18 particles with the Gaussian core exp(−2r²) in a periodic 3D cell

18 identical classical particles lie in a periodic cell of volume 18, which is the primitive cell of a bcc lattice. They and their images interact by v(r) = exp(−2r²). Enclose e₀, the least value of the energy per particle e.

Bounds, including those on the frustration, are rounded outwards (lower ones down, upper ones up). Gaps come from the printed bounds.

The edges are 2.86, 2.86, 2.86, and the wave exp(2πik·x) with indices (n₁ n₂ n₃) has k² = q/5.451, where q = n₁² + n₂² + n₃² + n₁n₂ + n₁n₃ + n₂n₃. Take Ewald's split v = s + w with w = v and s = 0, as this Gaussian is wide, and let a hat denote the Fourier transform. Then e = b + ½ Σ s(r) + ½ Σ m ŵ(k). The first sum is over a particle's partners and images, averaged over particles, and the second over k ≠ 0, with m = |Σ exp(2πik·x)|²/324. The constant is b = [ŵ(0) − w(0)]/2 = 0.4843506. Both sums are nonnegative, so e₀ ≥ 0.4843.

A Bravais lattice fits if its reciprocal basis has integer indices with determinant ±18. The best found are:
basis | q | first three r (partners) | ½ Σ m ŵ | e, at most
(2 −1 −2) (1 0 2) (1 −3 2) | 5, 7, 7 | 0.984 (2), 1.081 (2), 1.101 (2) | 0.033849 | 0.518200
(1 2 −2) (3 −1 −1) (1 0 2) | 5, 6, 7 | 0.935 (2), 1.085 (2), 1.131 (2) | 0.0378 | 0.5222
(1 −2 2) (2 −1 −2) (2 2 −2) | 5, 5, 8 | 0.913 (2), 1.101 (4), 1.199 (4) | 0.0459 | 0.5303
(1 −1 −2) (1 2 −2) (3 −2 0) | 5, 5, 7 | 0.913 (2), 1.05 (2), 1.085 (2) | 0.0474 | 0.5318
The best of 304 numerical descents is lower by 0.001265. A particle's nearest partners average 0.44 at 0.99, 2.22 at 1.02–1.04, 0.44 at 1.05, 0.67 at 1.07–1.08, 0.89 at 1.09 and 1.78 at 1.11–1.13, and its verified energy gives e₀ ≤ 0.516935.

Following Delsarte and Yudin, move a function g(x) = Σ g_k cos(2πk·x)/18 from the first sum to the second. Both stay nonnegative if g lies below s summed over images and g_k ≥ −ŵ(k), and the bound rises by [g₀ − g(0)]/2. Linear programs find g, and Taylor bounds on boxes prove the inequality. Gaps are relative to the 0.0326 between b and the upper bound. Unused waves have g_k = 0, so their ½ Σ m ŵ is dropped, which is listed for the best trial on the same scale. The relaxed (dual) optimum can give an unused wave an impossible m ≤ −0.002, and the first with k² < 5.5 is named.
q up to | waves | lower bound | gap | dropped | violated | seconds
1 | 12 | no gain | – | 98% | – | 0.04
3 | 42 | no gain | – | 91% | – | 0.04
6 | 86 | 0.4864 | 94% | 32% | m(3 1 −2) = −0.044 | 0.2
13 | 320 | 0.50703 | 30% | under 0.1% | m(4 1 −2) = −0.0072 | 0.2
19 | 530 | 0.507986 | 27% | under 0.1% | m(4 2 −2) = −0.0061 | 0.6
26 | 790 | no gain | – | under 0.1% | m(6 −1 −1) = −0.048 | 0.3
So 0.507986 ≤ e₀ ≤ 0.516935.

Some waves of the best certificate, with m averaged over those related by symmetry (uncertified; 0 means zero within the solvers' tolerance):
indices | number | q | k | ŵ | ŵ + g_k | m, relaxed | m, trial
(1 0 0) | 12 | 1 | 0.428 | 0.796 | 0.683 | 0 | 0.0001
(1 1 −1) | 6 | 2 | 0.606 | 0.322 | 0.251 | 0 | 9×10⁻⁶
(2 0 −1) | 24 | 3 | 0.742 | 0.130 | 0.0803 | 0 | 0.0017
(2 0 0) | 12 | 4 | 0.857 | 0.0527 | 0.0206 | 0 | 0.0075
(2 1 −1) | 24 | 5 | 0.958 | 0.0213 | 0.0014 | 0 | 0.018
(3 −1 −1) | 8 | 6 | 1.049 | 0.00862 | 0 | 0.23 | 0.35
(3 0 −1) | 48 | 7 | 1.133 | 0.00348 | 0 | 0.16 | 0.10
(2 2 −2) | 6 | 8 | 1.211 | 0.00141 | 0 | 0.47 | 0.30
(3 0 0) | 12 | 9 | 1.285 | 0.000570 | 0.00076 | 0 | 0.018
(3 1 −2) | 24 | 9 | 1.285 | 0.000570 | 0 | 0.020 | 0.074
Over all waves, and from unrounded values, the trial's ½ Σ (ŵ + g_k) m is 48% of the gap, with 18% from (2 0 −1), and its pairs' s − g is the rest.

The infinite bcc crystal has e = 0.5079314. This cell provably frustrates it, by between 5.4×10⁻⁵ and 0.0091 per particle.